³⁹Ar in the d3/2–f7/2 shell model with a quadrupole force, spin 9/2

³⁹Ar is modelled as two protons and five neutrons outside an inert ³²S core, in the finite basis of the orbits 0d3/2 and 0f7/2 at ε = 0 and 2.9 MeV. They interact only through the force −0.15 MeV·(r₁r₂/b²)² P₂(cos θ₁₂) between distinct nucleons, for oscillator orbitals of length b. Bound E, the lowest of the 600 levels with spin I = 9/2 and either parity.

After allowing for any numerical error, bounds are rounded outwards (lower ones down, upper ones up). Gaps come from the printed numbers.

Diagonal elements of the interaction V, in MeV:
d3/2–d3/2, J = 0…3: −0.367, −0.073, 0.221, −0.073
d3/2–f7/2, J = 2…5: −0.338, 0.113, 0.292, −0.158 (T = 0) and −0.338, 0.113, 0.292, −0.158 (T = 1)
f7/2–f7/2, J = 0…7: −0.723, −0.585, −0.338, −0.034, 0.241, 0.379, 0.241, −0.338
Between J = 0 pairs in d3/2, f7/2, V ≈ [−0.367, 0; 0, −0.723].

Average over all determinants of protons (d3/2)², neutrons (d3/2)⁴ (f7/2)¹. Pair counts times means of the unrounded V, isospin 0 then 1, are 5·(−0.073) + 10·0.122 for d3/2–d3/2, with a mean of 0 for the other 6 pairs. With Σε = 2.9, this centroid, taken without regard to spin, is 3.76.

H is the sum over 21 pairs of V + (ε₁ + ε₂)/6, whose lowest eigenvalues, with their (J, T), are at least −0.368 (0⁺, 1), −0.074 (1⁺, 0), −0.074 (3⁺, 0) and 0.145 (2⁻, 0). So E ≥ 21·(−0.368) ≥ −7.73. By Sasaki's bound one pair state holds at most (7 − 1)/2 = 3 pairs, so filling the multiplets gives E ≥ 9·(−0.368) + 9·(−0.074) + 3·(−0.074) ≥ −4.20.

Minimizing ⟨H⟩ over two-body density matrices that obey necessary conditions gives a lower bound. Coupled to good angular momentum, the matrix has 24 entries, with ⟨I²⟩ = 99/4 (which fixes the spin only on average) and ⟨T²⟩ ≥ 15/4. D, Q and G require ⟨O†O⟩ ≥ 0 for O = aa, a†a† and a†a, and T1 and T2 require ⟨O†O + OO†⟩ ≥ 0 for a†a†a† and a†a†a, in blocks labelled by the rank, parity and isospin of O. Where a row's optimum clearly violates a block not yet imposed, one is named. The last row gives up isospin averaging, to fix exactly Z = 2 valence protons.
conditions | blocks, largest size | E ≥ | gap | violated eigenvalue | time
D | 16, 2 | −3.50 | 1018% | G(3⁺, 0): −3.0 | 9 ms
DQ | 32, 2 | 0.09 | 521% | G(1⁺, 0): −2.5 | 20 ms
DG | 40, 2 | 2.47 | 192% | Q(1⁺, 0): −0.080 | 20 ms
DQG | 56, 2 | 2.77 | 151% | T2(1/2⁻, 1/2): −0.020 | 30 ms
+T1 | 89, 7 | 2.83 | 142% | T2(3/2⁺, 1/2): −0.0077 | 60 ms
+T2 | 128, 20 | 2.85 | 140% | – | 0.2 s
+sharp Z | 142, 40 | 3.27 | 82% | – | 0.7 s
From above, diagonalization in the better parity sector (1,432 states, 90 ms) gives 3.86. So 3.27 ≤ E ≤ 3.86 MeV, with the lower bound from the +sharp Z row, whose own certificate isn't printed. Gaps to that upper bound are shares of 0.723 MeV, the depth of V's lowest eigenvalue.

In the trial state, the DQG certificate's squares make up its gap of 1.09 MeV (G 60%, D 40%). Of its 24 G blocks, these matter most. Listed, from unrounded values, are the lowest eigenvalue at the DQ optimum, the MeV lost if the block is dropped, its squares' value in the trial state, and the main transitions in its leading square.
block | eigenvalue | loss | value | transitions
(2⁻, 0) | 0.19 | 0.73 | <0.001 | 100% f7/2→d3/2
(5⁻, 0) | 0.19 | 0.19 | <0.001 | 100% f7/2→d3/2
(3⁻, 0) | 0.19 | 0.059 | <0.001 | 100% f7/2→d3/2
(3⁺, 0) | −2.50 | 0.059 | 0.28 | 77% f7/2→f7/2, 23% d3/2→d3/2
(1⁺, 0) | −2.50 | 0.039 | 0.37 | 81% d3/2→d3/2, 19% f7/2→f7/2

The orbits' occupations (uncertified), and the number of pairs in the fullest J = 0 isotriplet:
optimum | d3/2 | f7/2 | pairs
DQ | 4.00 | 3.00 | 12.00
DQG | 6.28 | 0.72 | 2.36
+T1 | 6.24 | 0.76 | 2.40
+T2 | 6.24 | 0.76 | 2.39
diagonalization | 6.00 | 1.00 | 1.50

The lowest level of each of these spins, with the same H, has these two lower bounds and upper bound:
I | DQG | +T2, proton number fixed exactly | E ≤
1/2 | 2.32 | 3.17 | 4.41
3/2 | 2.37 | 3.08 | 3.86
5/2 | 2.47 | 2.99 | 3.86
7/2 | 2.60 | 2.98 | 3.02
9/2 | 2.77 | 3.27 | 3.86
11/2 | 3.00 | 3.68 | 3.86
13/2 | 3.27 | 4.18 | 5.31
These figures can't order I = 5/2 against I = 7/2. Above the I = 7/2 level, I = 3/2 lies at 0.06 to 0.88, I = 9/2 lies at 0.25 to 0.88 and I = 11/2 lies at 0.66 to 0.88 MeV, and I = 1/2 and 13/2 lie above it too. A mixture of the I = 7/2 and 11/2 trial states has the same ⟨I²⟩ as I = 9/2 and an energy of at most 3.40, so no further positivity condition could lift that spin's bound above that energy.